Glauber dynamics of the Ising antiferromagnet in a field on the dice lattice

Every site of the dice lattice (each hub site has 6 neighbours; each rim site has 3 neighbours) has a spin + or −. A configuration's weight has a factor 1/2 per bond with equal spins and 2 per +. At rate 1 each site is redrawn given the rest. Bound the generator's least nonzero decay rate Δ, for all large periodic systems whose sides are multiples of 6 cells.

All bounds and ranges are rounded outwards (lower limits down, upper ones up).

Dobrushin's bound. A one-site difference between two coupled copies heals at rate 1. It spreads to a neighbour no faster than its influence, the total variation by which it changes that neighbour's law. So Δ ≥ 1 − Σ influence. Throughout, outside neighbours are treated as independent, even if shared or adjacent, which only adds cases. A site's law, as one neighbour (the partner) changes, with one row for each value of its odds:
other neighbours | odds +:− without the partner | P(+) if the partner is +, − | influence
hub site:
+++++ | 1:16 | 1/33, 1/9 | 8/99
++++− | 1:4 | 1/9, 1/3 | 2/9
+++−− | 1:1 | 1/3, 2/3 | 1/3
++−−− | 4:1 | 2/3, 8/9 | 2/9
+−−−− | 16:1 | 8/9, 32/33 | 8/99
−−−−− | 64:1 | 32/33, 128/129 | 32/1419
rim site:
++ | 1:2 | 1/5, 1/2 | 3/10
+− | 2:1 | 1/2, 4/5 | 3/10
−− | 8:1 | 4/5, 16/17 | 12/85
Here weighting hub and rim sites 4:3 multiplies each term by the neighbour's weight over the site's, and 1 − max((9/2)·0.3, 4·1/3) is −7/20, so it fails.

Pairs. Minus the generator is a sum H of projectors hₓ = 1 − (conditional average over site x), which commute unless adjacent, so H² ≥ H + Σ{h,h′} over bonds. Also {h,h′} ≥ −c(th + h′/t) for any t > 0, with c the two sites' maximal correlation given the rest. The largest distinct values:
their odds without each other | joint weights | c²
1:16, 1:2 | [[1,4], [32,32]] | 96²/(5·64·33·36) = 4/165
1:16, 8:1 | [[4,1], [128,8]] | 96²/(5·136·132·9) = 32/2805
1:4, 1:2 | [[1,4], [8,8]] | 24²/(5·16·9·12) = 1/15
1:4, 8:1 | [[4,1], [32,2]] | 24²/(5·34·36·3) = 8/255
1:1, 1:2 | [[1,4], [2,2]] | 6²/(5·4·3·6) = 1/10
1:1, 8:1 | [[8,2], [16,1]] | 24²/(10·17·24·3) = 4/85
So c ≤ 0.3163. Then weighting hub and rim sites 7:5 multiplies each term by the neighbour's weight over the site's, and 1 − max((30/7)·0.3163, (21/5)·0.3163) is about −0.36, so it fails.

Clusters. A semidefinite program shares the products in H² among the bonds and the connected sets of k sites, so that each set's Σb{h,h′} + Σah is ≥ 0 for every boundary. Then Δ ≥ 1 − Σa, summed over the sets that contain a site.
k | shapes | boundary cases | Δ ≥ (each a constant) | Δ ≥ (each a depends on the neighbours) | unknowns in the latter | seconds
2 | 1 | 18 | fails (≈ −0.34) | fails (≈ −0.17) | 18 | 0.03
3 | 2 | 90 | fails (≈ −0.25) | fails (≈ −0.13) | 61 | 0.2
4 | 4 | 339 | fails (≈ −0.22) | fails (≈ −0.098) | 136 | 2

Upper bound. Δ ≤ ⟨H²⟩/⟨H⟩ for any test function. Take Σεₓuₓ, with u = 1, −1 on +, − and ε alternating in sign, of size 3:2 on hub and rim sites. With dₓ = hₓuₓ, the ratio is 1 + 2Σ_bonds Re(ε*ε′)⟨dd′⟩/Σ_sites |ε|²⟨d²⟩. Each average lies between its extremes over all boundary conditions of a surrounding patch:
patch | ⟨d²⟩ hub | ⟨d²⟩ rim | ⟨dd′⟩ | Δ ≤
9 sites (0.01 s) | 0.254 to 0.654 | 0.294 to 0.874 | 0.04 to 0.196 | 0.777
14 sites (0.02 s) | 0.277 to 0.598 | 0.316 to 0.797 | 0.045 to 0.178 | 0.725
20 sites (0.5 s) | 0.292 to 0.558 | 0.337 to 0.738 | 0.051 to 0.162 | 0.664
Per cell, the last is 1 + (−72·0.051)/(9·0.558 + 8·0.738). So Δ ≤ 0.664, and none of these lower bounds is positive.